Band minimum with Rashba spin–orbit coupling and a Zeeman term, in a hexagonal lattice with plane group p3

A spin-½ particle in the infinite plane has H = p² + 0.5 p₁σy − 0.5 p₂σx + 0.1 σz + V, where p₁ and p₂ are the components of −i∇ along ∇x and across it (on the side of ∇y), and

V = −0.6 C₁ + 0.8 C₂
C₁ = sin 2x − sin 2y − sin(2x − 2y)
C₂ = cos(3x − y) + cos(2x − 3y) + cos(x + 2y)

The coordinates are the phases bᵢ·r of the cell's reciprocal basis, so ∇² = ∂x² + ∂x∂y + ∂y², with energies in units of ħ²b₁²/2m. Reciprocal vectors G = (h, j) have integer entries, and |G|² = h² + hj + j². Bound its least energy E₁ over all Bloch vectors.

Bounds are rounded outwards (lower ones down, upper ones up), and squared distances are rounded up. Percentages come from the printed numbers.

Term by term V ≥ −(0.6×3 + 0.8×3) = −4.2, and subdividing the cell proves V ≥ v = −2.76. First bound E₀, the least energy of p² + V, whose eigenfunction is positive and so fully symmetric.

function | t = p² | mean square
f₁ = 1 | 0 | 1
f₂ = sin x − sin y − sin(x − y) | 1 | 3/2
f₃ = sin(2x − y) − sin(x − 2y) − sin(x + y) | 3 | 3/2
f₄ = sin 2x − sin 2y − sin(2x − 2y) | 4 | 3/2
f₅ = cos(3x − y) + cos(2x − 3y) + cos(x + 2y) | 7 | 3/2
f₆ = sin 3x − sin 3y − sin(3x − 3y) | 9 | 3/2
f₇ = sin(4x − 3y) − sin(3x + y) − sin(x − 4y) | 13 | 3/2
f₈ = sin(5x − 3y) − sin(3x + 2y) − sin(2x − 5y) | 19 | 3/2
f₉ = sin(5x − y) − sin(4x − 5y) − sin(x + 4y) | 21 | 3/2
f₁₀ = cos(5x − 4y) + cos(4x + y) + cos(x − 5y) | 21 | 3/2
f₁₁ = cos(6x − 2y) + cos(4x − 6y) + cos(2x + 4y) | 28 | 3/2

C₁f₁ = f₄
C₂f₁ = f₅
Vf₁ = −0.6 f₄ + 0.8 f₅
C₁f₅ = (1/2) f₂ − (1/2) f₃ − (1/2) f₆ + (1/2) f₇ − (1/2) f₈ + (1/2) f₉
C₂f₅ = (3/2) f₁ + f₅ + f₁₀ + (1/2) f₁₁
Vf₅ = 1.2 f₁ − 0.3 f₂ + 0.3 f₃ + 0.8 f₅ + 0.3 f₆ − 0.3 f₇ + 0.3 f₈ − 0.3 f₉ + 0.8 f₁₀ + 0.4 f₁₁

Orthogonal to f₁ and f₅, p² + V ≥ t + v ≥ 1 − 2.76 = −1.76. So E = −1.771 is a lower bound if the Schur complement of p² + V − E on f₁ and f₅ is nonnegative. Each other function lowers that by at most the product of its couplings over t + v − E, which leaves [[a, b], [b, c]], with
a = 1.771 − 0.54/3.011 ≥ 1.5916
c = 14.3565 − 0.135/0.011 − 0.135/2.011 − 0.135/8.011 − 0.135/12.011 − 0.135/18.011 − 1.095/20.011 − 0.24/27.011 ≥ 1.9174
b = 1.2
As a > 0 and ac ≥ b², E₀ ≥ −1.771. From above, f₁ + u f₅ has energy (2.4 u + 11.7 u²)/(1 + 1.5 u²), and u = −0.1 gives E₀ ≤ −0.121. More functions give −0.2674 ≤ E₀ ≤ −0.2673.

Without V the least energy is min [p² − √(0.25 p² + 0.01)] = −0.1025, so E₁ ≥ −2.863. Multiplying the minimizing spinor plane wave by that eigenfunction gives E₁ ≤ E₀ − 0.1025 ≤ −0.369. Completing squares, H = (p₁ + 0.25σy)² + (p₂ − 0.25σx)² − 0.125 + 0.1σz + V. A gauge field, even a matrix one, can't bring the kinetic energy below that of the spinor's modulus, so this diamagnetic inequality gives E₁ ≥ E₀ − 0.125 − 0.1 ≥ −0.493. Or give a share s of p² to the spin terms and the rest to V, and add the two parts' least energies. These rows include the best of s = 0.1, 0.2, …, 0.9:

s | spin part ≥ | lattice part ≥ | E₁ ≥
0.1 | −0.629 | −0.299 | −0.928
0.3 | −0.221 | −0.390 | −0.611
0.5 | −0.145 | −0.577 | −0.722

V's symmetries, with the spin turned to match, leave 1/3 of the zone, a polygon with corners Γ = (0, 0), M′ = (1/2, −1/2), M = (0, 1/2), K′ = (2/3, −1/3) and K = (1/3, 1/3). Keep 218 spinor waves, and use H ≥ p² − 0.5 |p| − 2.86 on the rest, with |p| ≥ |G| − max |k|, in a Schur complement at energy 0.4, to get a lower matrix. Cut the domain into cells, and let μ be the lower matrix's least eigenvalue at k, which is at most the lowest band there. For any point c, μ − |k − c|² is concave in k, so its least value at the corners bounds the whole cell. With rounded entries, eight triangles give E₁ ≥ −0.426:

corners | μ there | c | squared distance to c | least difference
Γ, M, (1/6, 1/6) | −0.385, −0.329, −0.374 | (0, 0.19) | 0.037, 0.097, 0.025 | −0.426
Γ, (1/4, −1/4), (1/3, −1/6) | −0.385, −0.379, −0.374 | (0.14, −0.08) | 0.015, 0.023, 0.029 | −0.403
Γ, (1/3, −1/6), (1/6, 1/6) | −0.385, −0.374, −0.374 | (0.14, 0) | 0.020, 0.033, 0.033 | −0.407
(1/6, 1/6), M, K | −0.374, −0.329, −0.305 | (0.13, 0.24) | 0.005, 0.051, 0.070 | −0.380
(1/6, 1/6), (1/3, −1/6), K | −0.374, −0.374, −0.305 | (0.33, 0.01) | 0.026, 0.031, 0.106 | −0.411
(1/4, −1/4), M′, (1/3, −1/6) | −0.379, −0.329, −0.374 | (0.31, −0.24) | 0.005, 0.055, 0.008 | −0.384
(1/3, −1/6), M′, K′ | −0.374, −0.329, −0.311 | (0.37, −0.24) | 0.005, 0.051, 0.070 | −0.381
(1/3, −1/6), K′, K | −0.374, −0.311, −0.305 | (0.37, −0.01) | 0.032, 0.097, 0.107 | −0.412

Ritz's value at (1/16, 1/16), found by the bisection below, gives E₁ ≤ −0.384580. The slack is the distance to the best upper bound, as a share of E₀ − E₁ ≈ 0.117. Now bisect the worst cell repeatedly, each half keeping its parent's bound if that is better. Here the corner values and distances aren't rounded.

method | E₁ ≥ | slack | time
diamagnetic | −0.493 | 93% | –
sharing, s = 0.3 | −0.611 | 194% | –
three triangles | −0.450 | 56% | 0.1 s
eight triangles | −0.422 | 32% | 0.5 s
30 triangles | −0.3883 | 3.2% | 2.3 s
120 triangles | −0.38492 | 0.29% | 9.7 s
500 triangles | −0.384638 | 0.050% | 42 s

So −0.384638 ≤ E₁ ≤ −0.384580. At Γ the band is at least −0.38406, so the minimum isn't there. The spin terms gain between 1.14 and 1.15 times what they do without V. At other couplings:

spin–orbit terms times | E₀ − E₁ | without V | a near-best k
0.5 | [0.103, 0.104] | 0.100 | (0, 0)
1 | [0.117, 0.118] | 0.103 | (0.06, 0.06)
1.5 | [0.186, 0.188] | 0.158 | (0.44, −0.25)